Two-electron density-matrix bounds for thioformamide (H₂NCHS) with N–H2 at 1.5 Å, (8e, 8o)

The model geometry is planar Cs, with these bond lengths in Å: C–N 1.34; C–S 1.64; N–H1 1.01; N–H2 1.01; C–H3 1.10. Angles: S–C–N 126°, H1–N–C 122°, H2–N–C 119°, H3–C–N 112°. Dihedral: H1–N–C–S 180°. From there N–H2 is set to 1.5 Å, the pieces moving rigidly. H is the Coulomb Hamiltonian of 8 electrons in the 8 natural orbitals of a ¹A′ CASSCF/cc-pVDZ solution, with 12 inner orbitals (10 a′, 2 a″) kept full. This finite model is defined by its integrals in double precision, and its lower bounds say nothing about the continuum.

Orbitals (Cs labels; main atomic weights):
1 (a′): σ(C–N, C–H3); C 2p 26%, C 2s 22%, N 2p 21%
2 (a′): σ(C–N, C–H3); C 2p 44%, H3 1s 21%, N 2p 18%
3 (a″): π(C–N); N 2p 80%, C 2p 15%
4 (a′): σ(N–H2); N 2p 49%, H2 1s 38%
5 (a′): σ*(N–H2); H2 1s 58%, N 2p 28%
6 (a″): π*(C–N, C–S); C 2p 46%, N 2p 17%, non-valence 23%
7 (a′): σ*(C–N, C–H3); C 2s 32%, N 2p 20%, C 2p 19%
8 (a′): σ*(C–N, C–H3); C 2p 44%, H3 1s 37%

The determinant Φ with occupations |22220000⟩ lies at −491.4931 hartree. E is H's lowest singlet eigenvalue, in millihartree (mEh) from there, and −E will be called the correlation energy. How closely does each positivity condition bound E, and what does it forbid?

Energy bounds are rounded outwards (lower ones down, upper ones up). The gaps and percentages that follow come from the printed numbers, and are rounded down where marked ≥.

⟨H⟩ is linear in the one- and two-electron density matrices (the moments), so its minimum under conditions that every state obeys is a lower bound, here certified in interval arithmetic. The minimizing moments are called the optimum. With annihilators a, occupations n = a†a and their total N, ⟨B†B⟩ ≥ 0 for any linear combination B of monomials aa (D), a†a† (Q) or a†a (G). For aaa (T1) or a†aa (T2), the three-electron terms cancel in ⟨B†B + BB†⟩ ≥ 0. The moments are spin-invariant, and obey the sum rules ⟨X(N − 8)⟩ = ⟨XS_z⟩ = 0 for X = 1 or a†a. So the 8 electrons form 10 singlet and 18 triplet pairs, as do the 8 holes. The 616 distinct moments fill blocks of these sizes.
operators | A′ | A″
D, Q, spin 0 | 24 | 12
D, Q, spin 1 | 16 | 12
G, spin 0 | 40 | 24
G, spin 1 | 40 | 24
T1, spin 1/2 | 94 | 74
T1, spin 3/2 | 26 | 30
T2, spin 1/2 | 288 | 224
T2, spin 3/2 | 120 | 104

H couples Φ by V = 189 mEh to a function with occupations |22202000⟩ that lies Δ = 933 above it, so those two alone reach about Δ/2 − √(V² + Δ²/4) = −37. Full CI (924 ¹A′ functions) gives a state Ψ with the leading weights |22220000⟩ 0.929, |22202000⟩ 0.030, |22020200⟩ 0.0091, |22111100⟩ 0.0062, |11220011⟩ 0.0044, |21120110⟩ 0.0026 and occupations 1.983, 1.978, 1.964, 1.928, 0.073, 0.036, 0.021, 0.017. Ψ proves E ≤ −118.013 and is numerically exact, so a lower bound's gap to that is its own slack. Among cheaper upper bounds, CISD (87 functions) gives −111.3, CISDT (299 functions) gives −111.8 and CISDTQ (625 functions) gives −117.875.

In the ladder, Pauli caps each spin orbital at one electron. An eigenvalue is the least value of a condition's mean square over B with coefficients of norm 1, and the last column has those below −10⁻⁵ of the next two conditions, at each optimum.
conditions | E ≥ | gap | gap over −E | seconds | eigenvalues
D | −4651 | 4532.987 | 3841% | 0.1 | Q −3.0, G −12
D+Pauli | −3091 | 2972.987 | 2519% | 0.1 | Q −1.0, G −5.1
DQ | −749 | 630.987 | 535% | 0.1 | G −2.1, T1 −0.44
DG | −132.66 | 14.647 | 12% | 0.2 | Q −0.041, T1 −0.040
DQG | −127.89 | 9.877 | 8.4% | 0.2 | T1 −0.0059, T2 −0.0088
DQG+T1 | −121.16 | 3.147 | 2.7% | 0.5 | T2 −0.0023
DQG+T2 | −118.441 | 0.428 | 0.36% | 3.6 | T1 −0.00002
DQG+T1+T2 | −118.439 | 0.426 | 0.36% | 4.0 | –

D alone lets orbital 1 [σ(C–N, C–H3)] hold 3.12 electrons, and Pauli closes 34% of the D gap.

The D+Pauli optimum violates Q, for example on orbital 4 [σ(N–H2)]. For B = a†₄↑a†₄↓, B†B = (1−n₄↑)(1−n₄↓) = 1 − n₄↑ − n₄↓ + n₄↑n₄↓ has the mean 0.031 in Ψ, but −0.689 in that optimum. In all, Q closes 79% of the D+Pauli gap. Imposing this inequality alone gives E ≥ −3003, or 3.8% of the gain from Q.

The DQ optimum violates G, for example on orbitals 1 [σ(C–N, C–H3)], 4 [σ(N–H2)] and 7 [σ*(C–N, C–H3)]. Take B₁ = a†₄↑a₁↓ and B₂ = a†₄↑a₇↓.
rounded mean of | Ψ | DQ
B₁†B₁ = n₁↓(1−n₄↑) = n₁↓ − n₁↓n₄↑ | 0.035 | 0.206
B₂†B₂ = (1−n₄↑)n₇↓ = n₇↓ − n₄↑n₇↓ | 0.001 | 0.005
B₁†B₂ = (1 − n₄↑)a†₁↓a₇↓ | 0.000 | −0.215
In the last column the cross term's size exceeds the Cauchy–Schwarz limit √(0.206×0.005) = 0.032. For B = B₁ + B₂, ⟨B†B⟩ = 0.206 + 0.005 − 2×0.215 = −0.219, against 0.036 in Ψ. In all, G closes 98% of the DQ gap. Imposing this 2×2 block alone gives E ≥ −747, or 0.3% of the gain from G. All of G on these 3 orbitals gives E ≥ −736, or 2.1% of that gain.

The DG optimum violates Q, for example on orbitals 3 [π(C–N)], 4 [σ(N–H2)] and 5 [σ*(N–H2)]. Take B₁ = a†₅↑a†₅↓, B₂ = a†₄↑a†₄↓ and B₃ = a†₃↑a†₃↓.
rounded mean of | Ψ | DG
B₁†B₁ = (1−n₅↑)(1−n₅↓) = 1 − n₅↑ − n₅↓ + n₅↑n₅↓ | 0.959 | 0.955
B₂†B₂ = (1−n₄↑)(1−n₄↓) = 1 − n₄↑ − n₄↓ + n₄↑n₄↓ | 0.031 | 0.033
B₃†B₃ = (1−n₃↑)(1−n₃↓) = 1 − n₃↑ − n₃↓ + n₃↑n₃↓ | 0.011 | 0.008
B₁†B₂ = a₅↓a₅↑a†₄↑a†₄↓ = a†₄↑a†₄↓a₅↓a₅↑ | −0.172 | −0.184
B₁†B₃ = a₅↓a₅↑a†₃↑a†₃↓ = a†₃↑a†₃↓a₅↓a₅↑ | −0.015 | −0.046
B₂†B₃ = a₄↓a₄↑a†₃↑a†₃↓ = a†₃↑a†₃↓a₄↓a₄↑ | 0.003 | −0.012
For B = B₁ + 4B₂ + 3B₃, the last column gives ⟨B†B⟩ = 0.955 + 16×0.033 + 9×0.008 − 8×0.184 − 6×0.046 − 24×0.012 = −0.481, against 0.160 in Ψ. In all, Q closes 33% of the DG gap. Imposing this 3×3 block alone gives E ≥ −132.04, or 13% of the gain from Q. All of Q on these 3 orbitals gives E ≥ −131.89, or 16% of that gain.

The DQG optimum violates T1, for example on orbitals 3 [π(C–N)], 4 [σ(N–H2)], 5 [σ*(N–H2)] and 6 [π*(C–N, C–S)]. Take B₁ = a₅↓a₄↑a₃↑ and B₂ = a₆↑a₃↓a₃↑ (braces are anticommutators).
rounded mean of | Ψ | DQG
{B₁†, B₁} = n₃↑n₄↑n₅↓ + (1−n₃↑)(1−n₄↑)(1−n₅↓) = 1 − n₃↑ − n₄↑ − n₅↓ + n₃↑n₄↑ + n₃↑n₅↓ + n₄↑n₅↓ | 0.0025 | 0.0008
{B₂†, B₂} = n₃↑n₃↓n₆↑ + (1−n₃↑)(1−n₃↓)(1−n₆↑) | 0.0007 | −0.0005
{B₁†, B₂} = [n₃↑ + (1−n₃↑)]a†₄↑a†₅↓a₆↑a₃↓ = a†₄↑a†₅↓a₆↑a₃↓ | 0.0004 | 0.0019
The last column's −0.0005 for B₂ is already impossible, and the cross term makes it worse. For B = B₁ − B₂, ⟨B†B + BB†⟩ = 0.0008 − 0.0005 − 2×0.0019 = −0.0035, against 0.0024 in Ψ. In all, T1 closes 68% of the DQG gap. Imposing this 2×2 block alone gives E ≥ −127.83, or 0.9% of the gain from T1. All of T1 on these 4 orbitals gives E ≥ −127.36, or 7.9% of that gain.

The DQG optimum violates T2, for example on orbitals 3 [π(C–N)], 4 [σ(N–H2)], 5 [σ*(N–H2)] and 6 [π*(C–N, C–S)]. Take B₁ = a†₃↓a₆↑a₄↑ and B₂ = a†₄↓a₅↑a₄↑.
rounded mean of | Ψ | DQG
{B₁†, B₁} = (1−n₃↓)n₄↑n₆↑ + n₃↓(1−n₄↑)(1−n₆↑) = n₃↓ − n₃↓n₄↑ − n₃↓n₆↑ + n₄↑n₆↑ | 0.0413 | 0.0414
{B₂†, B₂} = n₄↑(1−n₄↓)n₅↑ + (1−n₄↑)n₄↓(1−n₅↑) | 0.0021 | 0.0004
{B₁†, B₂} = −[n₄↑ + (1−n₄↑)]a†₄↓a†₆↑a₅↑a₃↓ = −a†₄↓a†₆↑a₅↑a₃↓ | 0.0067 | 0.0102
In the last column the cross term's size exceeds the Cauchy–Schwarz limit √(0.0414×0.0004) = 0.0041. For B = B₁ − 3B₂, ⟨B†B + BB†⟩ = 0.0414 + 9×0.0004 − 6×0.0102 = −0.0162, against 0.0200 in Ψ. In all, T2 closes 96% of the DQG gap. Imposing this 2×2 block alone gives E ≥ −127.70, or 2.0% of the gain from T2. All of T2 on these 4 orbitals gives E ≥ −127.11, or 8.3% of that gain.

T2 closes 86% of the DQG+T1 gap. Its eigenvalue −0.0023 at that optimum belongs to B = 0.39 n₄↓a₄↑ − 0.36 n₅↑a₄↑ − 0.35 n₅↓a₄↑ − 0.24 a†₆↑a₅↑a₃↑ + 0.22 a†₄↓a₅↓a₅↑ + …

The optima's moments, here and above, are uncertified. In this selection, n with no arrow counts both spins, and S is an orbital's spin.
rounded mean of | Ψ | DQG+T1+T2 | DQG+T1 | DQG | DQ
n₁ | 1.983 | 1.983 | 1.983 | 1.980 | 1.429
n₂ | 1.978 | 1.978 | 1.976 | 1.977 | 1.424
n₃ | 1.964 | 1.963 | 1.961 | 1.955 | 1.590
n₄ | 1.928 | 1.928 | 1.926 | 1.923 | 1.194
n₅ | 0.073 | 0.073 | 0.076 | 0.080 | 0.802
n₆ | 0.036 | 0.037 | 0.038 | 0.043 | 0.410
n₇ | 0.021 | 0.022 | 0.023 | 0.023 | 0.520
n₈ | 0.017 | 0.017 | 0.018 | 0.020 | 0.631
a†₅↑a†₅↓a₄↓a₄↑ | −0.172 | −0.172 | −0.175 | −0.181 | −0.070
a†₆↑a†₆↓a₃↓a₃↑ | −0.098 | −0.099 | −0.100 | −0.101 | −0.385
a†₈↑a†₈↓a₂↓a₂↑ | −0.051 | −0.051 | −0.055 | −0.063 | 0.017
S₃·S₆ | −0.008 | −0.008 | −0.009 | −0.009 | −0.014
S₄·S₅ | −0.004 | −0.004 | −0.004 | −0.004 | 0.000

So −118.439 ≤ E ≤ −118.013. CISD provably holds at least 111.3/127.89 ≥ 87.0% of the correlation energy by DQG, and 111.3/118.439 ≥ 93.9% by DQG+T1+T2.